Moment hierarchy for the spin-1 Heisenberg model on the plaquette square lattice, J = (1, 0.3)

Spins 1 sit on the infinite plaquette square lattice. Its 2D cell has four sites (A1 to A4), and A2(0,−1) is A2 shifted by (0,−1) cells. Each cell's eight bonds form two symmetry classes:
class 1, J₁ = 1: A1–A2, A1–A4, A2–A3, A3–A4 (making squares)
class 2, J₂ = 0.3: A1–A2(0,−1), A1–A4(−1,0), A2–A3(−1,0), A3–A4(0,1) (making squares)
H = Σ J Sᵢ·Sⱼ counts each bond once, with ħ = 1. Bound the ground-state energy per site, e.

Bounds and proved ranges are rounded outwards (lower ends down, upper ends up), and a tiny safety margin can shift even round values. Gaps and percentages come from the printed numbers.

Let c₁, c₂ be the means of ⟨S·S⟩ over each class. Then e = c₁ + 0.3 c₂. Squares give a first bound. Their four-spin terms cancel by S×S = iS, and an unbonded pair is given its extreme S·S.
Let S be A1's spin, and L₁ the sum over A2, A4 and L₂ the sum over A2(0,−1), A4(−1,0). For U = −3.41 S − L₁ − 0.27 L₂ + iS×(L₁ + 0.27 L₂) and V = 3.41 + S·(L₁ + 0.27 L₂),
  0 ≤ U†·U + V² = 34.8843 + 17.46 S·L₁ + 5.3055 S·L₂ + 3L₁² + 1.62 L₁·L₂ + 0.2187 L₂².
On average S·L₁ = 2c₁, S·L₂ = 2c₂, L₁² ≤ 6, L₁·L₂ ≤ 4 and L₂² ≤ 6, so 34.92 c₁ + 10.611 c₂ ≥ −60.6765.
Multiplying by 0.02827 gives e ≥ −1.71533 + R, with the remainder R = 0.01282 c₁ + 0.00003 c₂ (rounded away from zero). Since c₁ ≥ −2 and c₂ ≥ −2, R ≥ −0.0257. So e ≥ −1.7411.

Any state bounds e from above. These repeat a unit along the given cell vectors, perhaps with commuting or disjoint gates on top, so that interval arithmetic can evaluate them on the infinite lattice.
optimized unit | repeated by | e ≤
four unentangled spins | (1,0) (0,1) | −1.3 + 10⁻⁶
four spins with 8 commuting gates exp(−iθSᶻSᶻ), one a bond, in local axes | (1,0) (0,1) | −1.5313
one 8-site cluster | (1,0) (0,2) | −1.5813
one 8-site cluster joined by two 3-site and one 2-site gate | (1,0) (0,2) | −1.5929

The matrix ⟨P†Q⟩ over any list of operators is positive semidefinite in every state. A ground state averaged over symmetries keeps its energy, so entries can be equated under translations and 8 point operations, and many vanish or coincide by spin symmetries and time reversal. Optimizing over the remaining entries, or moments, is a semidefinite program, whose dual certificate is verified in interval arithmetic. The list is centred on A1, with 1 included, and reach is the sum of an operator's sites' distances from the centre, in bonds. For example, with A1, A2, A2(0,−1) as sites 0 to 2, the matrix's real part, summed over components, includes
P \ Q | S₀ | S₁ | S₂ | iS₀×S₁ | iS₀×S₂
S₀ | 2 | c₁ | c₂ | −c₁ | −c₂
S₁ | c₁ | 2 | ⟨S₁·S₂⟩ | c₁ | 0
S₂ | c₂ | ⟨S₁·S₂⟩ | 2 | 0 | c₂
iS₀×S₁ | −c₁ | c₁ | 0 | 4 − c₁ − ⟨(S₀·S₁)²⟩ | 2⟨S₁·S₂⟩ − Re⟨(S₀·S₁)(S₀·S₂)⟩
iS₀×S₂ | −c₂ | 0 | c₂ | 2⟨S₁·S₂⟩ − Re⟨(S₀·S₁)(S₀·S₂)⟩ | 4 − c₂ − ⟨(S₀·S₂)²⟩

rung | operators added (how many) | moments | e ≥ | relative gap to −1.5929 | uncertified c₁, c₂ | seconds
1 | Sᵢ to reach 1 (5) | 6 | −2.6001 | 63% | −2.00, −2.00 | <0.1
2 | Sᵢ to reach 4 (41) | 54 | −2.6001 | 63% | −2.00, −2.00 | <0.1
3 | Sᵢ·Sⱼ on bonds to reach 7 (64) | 198 | −2.6001 | 63% | −2.00, −2.00 | 0.1
4 | Sᵢ×Sⱼ on bonds to reach 5 (36) | 341 | −1.6551 | 3.9% | −1.40, −0.87 | 0.3
5 | rank-2 SᵢSⱼ on bonds to reach 5 (36) | 341 | −1.6550 | 3.9% | −1.39, −0.87 | 0.2
6 | products of spins two steps apart to reach 2 (42) | 759 | −1.6384 | 2.9% | −1.39, −0.82 | 0.7
7 | three-spin products to reach 3 (72) | 1380 | −1.6335 | 2.5% | −1.39, −0.81 | 2
8 | Sᵢ to reach 8 (145); Sᵢ·Sⱼ on bonds to reach 11 (144); Sᵢ×Sⱼ on bonds to reach 11 (144); rank-2 SᵢSⱼ on bonds to reach 11 (144); products of spins two steps apart to reach 6 (282); three-spin products to reach 5 (136) | 6939 | −1.6241 | 2.0% | −1.39, −0.79 | 140
Rank 2 is the symmetric traceless part of the tensor product, and pairs two steps apart get all three products. Three-spin products live on connected triples, as Sᵢ(Sⱼ·Sₖ) and Sᵢ·(Sⱼ×Sₖ). The levels of a two-arm star require 2c₁ ≥ −3, but rungs 1, 2 and 3 have −4.00, −4.00 and −4.00. Rung 4 has −2.80.

Starting from rung 7's −1.6335, each group of operators is either dropped or extended by one shell, and the extensions' gains were used to choose rung 8:
operators | e ≥ if dropped | next reach (how many) | moments | e ≥ if extended
Sᵢ | −1.6551 | 5 (61) | 1617 | −1.6309
Sᵢ·Sⱼ on bonds | −1.6373 | 9 (100) | 1550 | −1.6334
Sᵢ×Sⱼ on bonds | −1.6535 | 7 (64) | 1652 | −1.6301
rank-2 SᵢSⱼ on bonds | −1.6335 | 7 (64) | 1652 | −1.6335
products of spins two steps apart | −1.6376 | 4 (138) | 1970 | −1.6322
three-spin products | −1.6384 | 4 (88) | 1606 | −1.6333
Dropping Sᵢ costs most, 0.0216 or 53% of that rung's gap. Of the extensions that were run, that of Sᵢ×Sⱼ on bonds gains most, 0.0034 or 8.4% of that rung's gap.

Rung 8 raises the −1.7411 worked out above to −1.6241, with a separate certificate that isn't printed. So −1.6241 ≤ e ≤ −1.5929, which is 0.2929 to 0.3241 below the unentangled state's −1.3. Quantum Monte Carlo on 1024 sites at temperature 1/20 gives an uncertified −1.6086 ± 0.0003, 50% of the way from the lower bound to the upper. Minimizing and maximizing a mean under rung 7 and e ≤ −1.5929 bounds it too.
symmetry-averaged mean | rung 8, uncertified | best trial state | proved range
c₁ | −1.388 | −1.373 | −1.471 to −1.267
c₂ | −0.787 | −0.734 | −1.084 to −0.406
S·S on A1–A3 (2 steps) | 0.984 | not run | ≥ 0.870
S·S on A1–A3(−1,0) (2 steps) | 0.708 | not run | 0.373 to 0.925
S·S on A1–A2(1,0) (3 steps) | −0.662 | not run | −0.964 to −0.304
S·S on A1–A2(1,−1) (3 steps) | −0.606 | not run | −0.975 to −0.064
S·S on A1–A1(1,1) (4 steps) | 0.591 | not run | not run

At other values of the spin S, rung 7 and a state with commuting gates, its repeating unit and angles chosen afresh for each row, give these bounds, beside the rung's uncertified means, all divided by S²:
S | e/S² ≥ | e/S² ≤ | relative gap | c₁ | c₂ | S·S on A1–A3
1/2 | −2.0588 | −1.8141 | 13% | −1.92 | −0.47 | 0.99
3/2 | −1.5117 | −1.4492 | 4.3% | −1.24 | −0.89 | 0.99
2 | −1.4549 | −1.4101 | 3.2% | −1.18 | −0.93 | 0.99
5/2 | −1.4221 | −1.3872 | 2.5% | −1.14 | −0.95 | 0.99
3 | −1.4008 | −1.3722 | 2.1% | −1.11 | −0.96 | 0.99